Sums of squares for a spin-½ chain of period two with XXX, XZ and ZX terms

Each cell n ∈ ℤ has two spins ½, with Pauli matrices (Xₙ, Yₙ, Zₙ) and (X′ₙ, Y′ₙ, Z′ₙ), and

H = Σₙ [−XₙX′ₙXₙ₊₁ + X′ₙZₙ₊₁ + Z′ₙXₙ₊₁].

Bound the ground-state energy per cell, e, by writing H as a constant plus squares.

Bounds are rounded outwards (lower ones down, upper ones up), but values after ≈ are rounded to the nearest. Gaps come from the printed numbers.

Term by term, e ≥ −3. Anticommuting terms do better: (−X₁X′₁X₂ + Z′₁X₂)² = 2, which leaves X′₁Z₂, so e ≥ −1 − √2 ≥ −2.415.

A square A†A has a nonnegative mean, and a Pauli string's lies in [−1, 1]. Write ≃ for equality once summed over translates.
A = 9 + 4X′₁Z₂ + 4Z′₁X₂ − 4X₁X′₁X₂ has A†A = 129 + 72X′₁Z₂ + 32Y′₁Y₂ + 72Z′₁X₂ − 72X₁X′₁X₂.
The summand of H is then ≃ (1/72) A†A − 43/24 − (4/9) Y′₁Y₂, so e ≥ −43/24 − 4/9 = −161/72 ≈ −2.2361.

A better choice:
B = 7 + 3X′₁Z₂ + 10iX₂Y′₂ − 12X₂X′₂X₃ has B†B = 302 + 42X′₁Z₂ + 240Z′₂X₃ − 60X′₁Y₂Y′₂ − 168X₂X′₂X₃ ≃ 302 + 42X′₁Z₂ + 240Z′₁X₂ − 168X₁X′₁X₂ − 60X′₁Y₂Y′₂.
C = 10 + 11X′₁Z₂ − 3iX₂Y′₂ − 4iX₁Y₂ has C†C = 246 + 220X′₁Z₂ − 88X₁X′₁X₂ + 66X′₁Y₂Y′₂.
The summand of H is then ≃ 0.00403 B†B + 0.00367 C†C − 2.11988 + 0.02334 X′₁Z₂ + 0.0328 Z′₁X₂ − 0.00042 X′₁Y₂Y′₂, so e ≥ −2.11988 − 0.02334 − 0.0328 − 0.00042 = −2.17644.

Matrix-product states of bond dimension χ give e ≤ −2.1650 (χ = 2) and −2.166482 (χ = 4 to 32). From its unrounded means, the best has ⟨B†B⟩ = 0.846 and ⟨C†C⟩ = 0.433. With their weights these contribute 0.00341 + 0.00159 = 0.00500 to its excess of about 0.00996 over −2.17644, and the leftover strings the rest. The best product state found has −1.544136, which puts the correlation energy at about 0.622346. Gaps to −2.166482 below are fractions of that.

A semidefinite program finds the best squares built from all strings, of limited length, in a window of sites (ordered 1, 1′, 2, …), with leftover terms of H bounded by their size:

most factors | most sites spanned | window | strings | e ≥ | gap | time
1 | 1 | 4 | 13 | −3 | 134% | 0.01 s
1 | 1 | 12 | 37 | −3 | 134% | 0.02 s
2 | 2 | 4 | 40 | −2.2361 | 11% | 0.02 s
2 | 2 | 10 | 112 | −2.1677 | 0.20% | 0.04 s
2 | 3 | 6 | 100 | −2.16669 | 0.033% | 0.06 s
3 | 3 | 4 | 112 | −2.2361 | 11% | 0.04 s
3 | 3 | 6 | 208 | −2.16661 | 0.021% | 0.07 s
2 | 3 | 10 | 184 | −2.166578 | 0.015% | 0.08 s
3 | 3 | 8 | 304 | −2.166490 | 0.0013% | 0.1 s
3 | 3 | 12 | 496 | −2.166486 | 0.00064% | 0.2 s

So −2.166486 ≤ e ≤ −2.166482. The lower bound comes from the row (3, 3, 12), by a separate certificate that is not printed.

uncertified mean | best row's optimum | trial state
XₙX′ₙXₙ₊₁ | 0.332 | 0.332
X′ₙZₙ₊₁ | −0.892 | −0.892
Z′ₙXₙ₊₁ | −0.942 | −0.942
X′ₙYₙ₊₁Y′ₙ₊₁ | −0.305 | −0.305